The lowest band of a two-dimensional electron in a reversing magnetic field

H = −∂²/∂x² + (−i∂/∂y − A(x))² + V(x) acts in the continuum plane. The field B = A′ is −1 for x < 0, 2 for 0 < x < 1.5 and 1 for x > 1.5, and A(0) = 0. V is −0.5 for 0 < x < 1.5, and otherwise 0. Enclose E, the bottom of the spectrum.

Bounds are rounded outwards (lower ones down, upper ones up), and the least values of G and the parabolas' minima are rounded down. Gaps come from the printed numbers.

Here A = −x, 2x and x + 1.5 in turn. For ψ = e^(iky)f(x), the potential for f is (A − k)² + V, with lowest level E(k). The commutator of the two velocities gives H ≥ B + V ≥ −1. Keeping some kinetic energy, H ≥ −0.9975∂²/∂x² + 0.05B + V, a potential with steps −0.05, −0.4 and 0.05 whose spectrum starts above −0.079.

From above, take f = 6 − x − x² on −3 < x < 2, and 0 elsewhere.
x | ∫f² | ∫f′² | ∫Af² | ∫A²f²
−3 to 0 | 711/10 | 21 | 1431/20 | 3564/35
0 to 1.5 | 1287/40 | 21/2 | 11529/320 | 66501/1120
1.5 to 2 | 107/120 | 61/6 | 5357/1920 | 58727/6720
The best k is ⟨A⟩ ≈ 1.05954, with energy 0.4000 + 1.6315 − 1.1226 − 0.1544 (the last from V), so E ≤ 0.755.

At k = 0.9, for any continuous F, expanding ∫(f′ + Ff)² ≥ 0 bounds E(k) by the least of G = F′ − F² + (A − 0.9)² + V.
x | F | G | least
below −2 | 0.54 + 0.9x | 1.4184 + 0.828x + 0.19x² | 0.516
−2 to −1.75 | 0.5 + 0.88x | 1.44 + 0.92x + 0.2256x² | 0.502
−1.75 to −1.5 | 0.5 + 0.88x | 1.44 + 0.92x + 0.2256x² | 0.520
−1.5 to −1.25 | 0.44 + 0.84x | 1.4564 + 1.0608x + 0.2944x² | 0.527
−1.25 to −1 | 0.34 + 0.76x | 1.4544 + 1.2832x + 0.4224x² | 0.510
−1 to −0.75 | 0.26 + 0.68x | 1.4224 + 1.4464x + 0.5376x² | 0.513
−0.75 to −0.5 | 0.17 + 0.56x | 1.3411 + 1.6096x + 0.6864x² | 0.520
−0.5 to −0.25 | 0.07 + 0.36x | 1.1651 + 1.7496x + 0.8704x² | 0.507
−0.25 to 0 | 0.08x | 0.89 + 1.8x + 0.9936x² | 0.502
0 to 0.25 | 0.92x | 1.23 − 3.6x + 3.1536x² | 0.527
0.25 to 0.5 | −0.1 + 1.32x | 1.62 − 3.336x + 2.2576x² | 0.516
0.5 to 0.75 | −0.22 + 1.56x | 1.8216 − 2.9136x + 1.5664x² | 0.517
0.75 to 1 | −0.28 + 1.64x | 1.8716 − 2.6816x + 1.3104x² | 0.500
1 to 1.25 | −0.32 + 1.68x | 1.8876 − 2.5248x + 1.1776x² | 0.534
1.25 to 1.5 | −0.27 + 1.64x | 1.8771 − 2.7144x + 1.3104x² | 0.531
above 1.5 | 0.84 + 0.9x | 0.5544 − 0.312x + 0.19x² | 0.513
So E(0.9) ≥ 0.500, against an uncertified estimate of 0.634.

Outside −2.5 ≤ k ≤ 5.5, |A − k| ≥ 2.5 for 0 ≤ x ≤ 1.5. Any zero of A − k then has 2.5 magnetic lengths of uniform field on each side. Cut out with Neumann ends, that oscillator starts above 0.98|B|, and the potential is higher everywhere else, so E(k) ≥ 0.98. In between, E(k) − k² is a minimum of functions linear in k, so it's concave and lies above its chords. Fine step potentials bound E(k) at each node:
k | E(k) ≥ | parabola below E back to the last node (rounded) | its minimum
−2.5 | 10.088 | – | –
0.3 | 0.870 | k² − 1.0921k + 1.1076 | 0.870 at 0.3
0.8 | 0.639 | k² − 1.5620k + 1.2486 | 0.638 at 0.78
0.9 | 0.633 | k² − 1.7600k + 1.4070 | 0.632 at 0.88
1 | 0.639 | k² − 1.8400k + 1.4790 | 0.632 at 0.92
1.3 | 0.710 | k² − 2.0633k + 1.7023 | 0.637 at 1.03
2 | 0.954 | k² − 2.9514k + 2.8569 | 0.679 at 1.48
2.8 | 0.999 | k² − 4.7438k + 6.4415 | 0.815 at 2.37
3.7 | 0.999 | k² − 6.5000k + 11.3590 | 0.796 at 3.25
4.6 | 0.999 | k² − 8.3000k + 18.0190 | 0.796 at 4.15
5.5 | 0.999 | k² − 10.1000k + 26.2990 | 0.796 at 5.05
The weakest stretch, 0.8 to 0.9, gives E ≥ 0.632.

Finite elements at k = 0.901 give E ≤ 0.63392. Adding nodes where the bound is weakest, with each E(k) bounded to five places:
nodes | weakest k | lower | gap/max abs(B) | seconds
2 | 2.07 | −11 | 5.8 | 0.8
4 | 0.76 | −0.6 | 0.62 | 1
7 | 0.60 | 0.47 | 0.082 | 2
11 | 0.92 | 0.63329 | 3.2e-4 | 3
13 | 0.90 | 0.63379 | 6.5e-5 | 4
With 13 nodes, the parabolas stay above the unrounded upper bound outside [0.88, 0.92], so any minimizing k lies there.

At k = 0.901, ⟨x⟩ ≈ −0.38, ⟨(A − k)²⟩ ≈ 0.406 and E″ ≈ 1.1, and the regions hold 0.6535, 0.3418 and 0.0047 of the state (uncertified). The band dips at least 0.366 below the bulk Landau level 1.